A strict-correlation bound on the ground state of two electrons hopping on 6 sites of a honeycomb lattice

A finite lattice model has two spin-polarized electrons, at most one per site. Along two unit vectors at 60°, the sites are A (2,0), B (2,1), C (3,1), D (0,2), E (1,2), F (1,3):

    A
     B C
  D E
     F

The Coulomb pair energy 60/r is rounded to w = 60, 35, 30, 23 at squared distances r² = 1, 3, 4, 7. An attraction −w to B (−90 on the site itself) gives the rounded site energies v = A −60, B −90, C −60, D −35, E −60, F −35. With n_i counting the particles on site i, the Hamiltonian is Ĥ = T + Σ v_i n_i + W, where W is the total repulsion and T hops with amplitude −t = −15 along the bonds AB, BC, BE, DE, EF. E₀ is its lowest eigenvalue.

Bounds are rounded outwards (lower ones down, upper ones up). Gaps come from the printed numbers.

The pair energies are
   B  C  D  E  F
A 60 35 30 35 23
B    60 35 60 35
C       23 35 30
D          60 35
E             60

Upper bounds. Without hopping, a best configuration (list of occupied sites) is AB, with repulsion 60 and site energy −150, so E₀ ≤ −90. A trial vector from diagonalizing 15 states gives E₀ ≤ −129.31, with ⟨n⟩ = A 0.21, B 0.61, C 0.21, D 0.20, E 0.56, F 0.20 (rounding makes them total 1.99). Gaps are relative to the 39.31 that hopping gains.

Lower bounds. For any potential u, Ĥ = (T + Σ (v_i + u_i) n_i) + (W − Σ u_i n_i). The first part describes free fermions, and is at least the sum of its lowest filled levels, which are rounded down here. The second is classical, and is at least its minimum over the 15 configurations.
1. Take u = 0. The filled levels sum to −105.61 − 69.64 = −175.25. The classical minimum is 23, at AF (tied with CD). So E₀ ≥ −152.25 (gap 58%).
2. Take u = −v, which leaves bare hopping. The filled levels sum to −30.00 − 15.00 = −45.00. The classical minimum is 60 − 150 = −90, at AB (tied with BC, BD, BE and BF). So E₀ ≥ −135.00 (gap 14%).
3. Take the mean field of the trial occupations, Σ_{j≠i} w_ij ⟨n_j⟩, rounded and shifted: u = (1, 0, 1, 0, 2, 0). The filled levels sum to −105.25 − 68.31 = −173.56. The classical minimum is 23 − 1 = 22, at AF (tied with CD). So E₀ ≥ −151.56 (gap 57%).
4. Maximize over u, which is Kohn–Sham theory with the strictly correlated functional, and round: u = (25, 50, 25, 0, 25, 0). The filled levels sum to −66.85 − 50.80 = −117.65. The classical minimum is 60 − 75 = −15, at AB (tied with AC, AE, BC, BD, BE, BF and CE). So E₀ ≥ −132.65 (gap 8.5%).

Before u is rounded, mixtures of the free ground states and of the classical minima share one density, A 0.22, B 0.55, C 0.22, D 0.25, E 0.50, F 0.25 (uncertified; rounding makes them total 1.99). The determinant of the filled levels is itself a trial state, with energy at most −127.9. The gap of 3.34 has two sources: the trial vector lies 0.92 above step 4's sum of levels and 2.42 above its classical minimum. Eight of the vector's likeliest configurations are
configuration | repulsion W | Σu | W − Σu above its minimum | probability
BE | 60 | 75 | 0 | 0.305
BD | 35 | 50 | 0 | 0.137
BF | 35 | 50 | 0 | 0.137
AE | 35 | 50 | 0 | 0.125
CE | 35 | 50 | 0 | 0.125
AF | 23 | 25 | 13 | 0.036
CD | 23 | 25 | 13 | 0.036
AD | 30 | 25 | 20 | 0.029

Changing the hopping, with u optimized anew and each gap relative to that hopping's gain:
t | E₀ ≥, with u = 0 | E₀ ≥, best u | E₀ ≤ | gap
1 | −127.2 | −91.874 | −91.660 | 13%
3 | −128.5 | −97.12 | −96.04 | 18%
10 | −140.2 | −117.70 | −114.90 | 11%
15 | −152.3 | −132.65 | −129.31 | 8.5%
30 | −193.7 | −177.57 | −173.54 | 4.8%
100 | −400.8 | −387.52 | −382.82 | 1.6%